Order of two Bloch levels at k = (1/2, 0, 0) in a monoclinic lattice with space group P2/m

A particle in the infinite continuum has H = −∇² + V, with

V = 0.2 C₁ − 0.2 C₂ + 0.2 C₃
C₁ = cos y
C₂ = cos x cos y
C₃ = cos z

The coordinates are the phases bᵢ·r of the cell's reciprocal basis, so ∇² = ∂x² + 0.5∂x∂z + 0.75∂y² + 2∂z², with energies in units of ħ²b₁²/2m. Reciprocal vectors G = (h, j, l) have integer entries, and |G|² = h² + 0.5hl + 0.75j² + 2l².

At Bloch vector k = (1/2, 0, 0), sector A is even under (x, y, z) → (−x, −y, −z) and (x, −y, z). Sector B is odd under (−x, y, −z) and (−x, −y, −z). Bound their lowest levels, E_A and E_B, and Δ = E_B − E_A.

Bounds are rounded outwards (lower ones down, upper ones up). Percentages, and bounds on Δ for this V, come from the printed numbers.

Term by term, V ≥ v = −(0.2×1 + 0.2×1 + 0.2×1) = −0.6.

Sector A has symmetrized waves of kinetic energy 0.25, 1, 2, …, of which ten are needed.

function | kinetic energy t | mean square
f₁ = cos(x/2) | 0.25 | 1/2
f₂ = cos(x/2) cos y | 1 | 1/4
f₃ = cos(x/2 − z) | 2 | 1/2
f₄ = cos(3x/2) | 2.25 | 1/2
f₅ = cos(x/2 + z) | 2.5 | 1/2
f₆ = cos(x/2 − z) cos y | 2.75 | 1/4
f₇ = cos(3x/2) cos y | 3 | 1/4
f₈ = cos(x/2) cos 2y | 3.25 | 1/4
f₉ = cos(x/2 + z) cos y | 3.25 | 1/4
f₁₀ = cos(3x/2) cos 2y | 5.25 | 1/4

C₁f₁ = f₂
C₂f₁ = (1/2) f₂ + (1/2) f₇
C₃f₁ = (1/2) f₃ + (1/2) f₅
Vf₁ = 0.1 f₂ + 0.1 f₃ + 0.1 f₅ − 0.1 f₇
C₁f₂ = (1/2) f₁ + (1/2) f₈
C₂f₂ = (1/4) f₁ + (1/4) f₄ + (1/4) f₈ + (1/4) f₁₀
C₃f₂ = (1/2) f₆ + (1/2) f₉
Vf₂ = 0.05 f₁ − 0.05 f₄ + 0.1 f₆ + 0.05 f₈ + 0.1 f₉ − 0.05 f₁₀

So f₁ has energy θ = 0.25, and squared couplings (after normalization) w₂ = 0.1²/2 = 0.005, w₃ = 0.1² = 0.01, w₅ = 0.1² = 0.01 and w₇ = 0.1²/2 = 0.005. Orthogonal to f₁ and f₂, H ≥ t + v ≥ 2 − 0.6 = 1.4. So E = 0.2266 is a lower bound if the Schur complement of H − E on f₁ and f₂ is nonnegative. Each other function lowers that by at most the product of its couplings over t + v − E, which leaves 1/2 × [[a, b], [b, c]], with
a = 0.0234 − 0.01/1.1734 − 0.01/1.6734 − 0.005/2.1734 ≥ 0.0066
c = 0.3867 − 0.0025/1.4234 − 0.005/1.9234 − 0.00625/2.4234 − 0.00125/4.4234 ≥ 0.37948
b = 0.05
As a > 0 and ac ≥ b², E_A ≥ 0.2266. From above, f₁ + u f₂ has energy (0.25 + 0.1 u + 0.5 u²)/(1 + 0.5 u²), and u = −0.13 gives E_A ≤ 0.2434.

Sector B starts at t = 0.25, 1, 2, …, of which ten are needed.

function | t | mean square
g₁ = sin(x/2) | 0.25 | 1/2
g₂ = sin(x/2) cos y | 1 | 1/4
g₃ = sin(x/2 − z) | 2 | 1/2
g₄ = sin(3x/2) | 2.25 | 1/2
g₅ = sin(x/2 + z) | 2.5 | 1/2
g₆ = sin(x/2 − z) cos y | 2.75 | 1/4
g₇ = sin(3x/2) cos y | 3 | 1/4
g₈ = sin(x/2) cos 2y | 3.25 | 1/4
g₉ = sin(x/2 + z) cos y | 3.25 | 1/4
g₁₀ = sin(3x/2) cos 2y | 5.25 | 1/4

C₁g₁ = g₂
C₂g₁ = −(1/2) g₂ + (1/2) g₇
C₃g₁ = (1/2) g₃ + (1/2) g₅
Vg₁ = 0.3 g₂ + 0.1 g₃ + 0.1 g₅ − 0.1 g₇
C₁g₂ = (1/2) g₁ + (1/2) g₈
C₂g₂ = −(1/4) g₁ + (1/4) g₄ − (1/4) g₈ + (1/4) g₁₀
C₃g₂ = (1/2) g₆ + (1/2) g₉
Vg₂ = 0.15 g₁ − 0.05 g₄ + 0.1 g₆ + 0.15 g₈ + 0.1 g₉ − 0.05 g₁₀

Here θ = 0.25, and w₂ = 0.3²/2 = 0.045, w₃ = 0.1² = 0.01, w₅ = 0.1² = 0.01 and w₇ = 0.1²/2 = 0.005. Keeping g₁ and g₂, with E = 0.177 below 2 − 0.6:
a = 0.073 − 0.01/1.223 − 0.01/1.723 − 0.005/2.223 ≥ 0.0567
c = 0.4115 − 0.0025/1.473 − 0.005/1.973 − 0.01625/2.473 − 0.00125/4.473 ≥ 0.4004
b = 0.15
As a > 0 and ac ≥ b², E_B ≥ 0.177. From above, g₁ + u g₂ has energy (0.25 + 0.3 u + 0.5 u²)/(1 + 0.5 u²), and u = −0.37 gives E_B ≤ 0.195.

So far −0.0664 ≤ Δ ≤ −0.0316, which already puts B lower. Now let P project on a sector's n functions of least kinetic energy, listed above or not. Ritz's upper bound ignores the rest. Schur's lower bound keeps the couplings to them, but lowers V to −0.6 among them. Aronszajn's lowers W = V + 0.6 ≥ 0 to WP(PWP)⁻¹PW, and also bounds the second level, which Temple's inequality needs.

sector | n | Ritz (upper) | Schur | Aronszajn | Temple | (upper − best lower)/splitting | time
A | 1 | 0.250 | 0.207 | 0.209 | 0.084 | 82% | 5 ms
A | 3 | 0.2378 | 0.2293 | 0.2294 | 0.2172 | 17% | 4 ms
A | 7 | 0.23150 | 0.23138 | 0.23138 | 0.23103 | 0.24% | 4 ms
A | 16 | 0.2314112 | 0.2314030 | 0.2314031 | 0.2313354 | 0.016% | 5 ms
A | 37 | 0.23140369 | 0.23140367 | 0.23140367 | 0.23140362 | 4.0×10⁻⁵% | 7 ms
B | 1 | 0.25 | 0.08 | 0.11 | 0.04 | 281% | 4 ms
B | 3 | 0.1890 | 0.1797 | 0.1799 | 0.1675 | 18% | 5 ms
B | 7 | 0.1826 | 0.1813 | 0.1814 | 0.1788 | 2.4% | 4 ms
B | 16 | 0.1816066 | 0.1815975 | 0.1815975 | 0.1815304 | 0.018% | 5 ms
B | 37 | 0.18159812 | 0.18159810 | 0.18159810 | 0.18159801 | 4.0×10⁻⁵% | 7 ms

Hence −0.04980559 ≤ Δ ≤ −0.04980555, and B is lower. Among all the levels at this k (uncertified), E_A is band 2 and E_B is band 1.

First-order perturbation theory gives Δ = 0, missing the splitting. Second order gives 0.25 − 0.005/0.75 − 0.01/1.75 − 0.01/2.25 − 0.005/2.75 ≈ 0.2313564 for A, which is provably too low, by about 0.095% of |Δ|. For B it gives 0.25 − 0.045/0.75 − 0.01/1.75 − 0.01/2.25 − 0.005/2.75 ≈ 0.1780231, which is provably too low, by about 7.2% of |Δ|.

With λV in place of V, the two unrounded second-order sums predict Δ ≈ −0.05333 λ².

λ | predicted | certified Δ
−1 | −0.0533 | [−0.0499, −0.0498]
0.25 | −0.00333 | [−0.00332, −0.00331]
0.5 | −0.0133 | [−0.0131, −0.0130]
1 | −0.0533 | [−0.0499, −0.0498]
2 | −0.213 | [−0.171, −0.170]
4 | −0.853 | [−0.488, −0.487]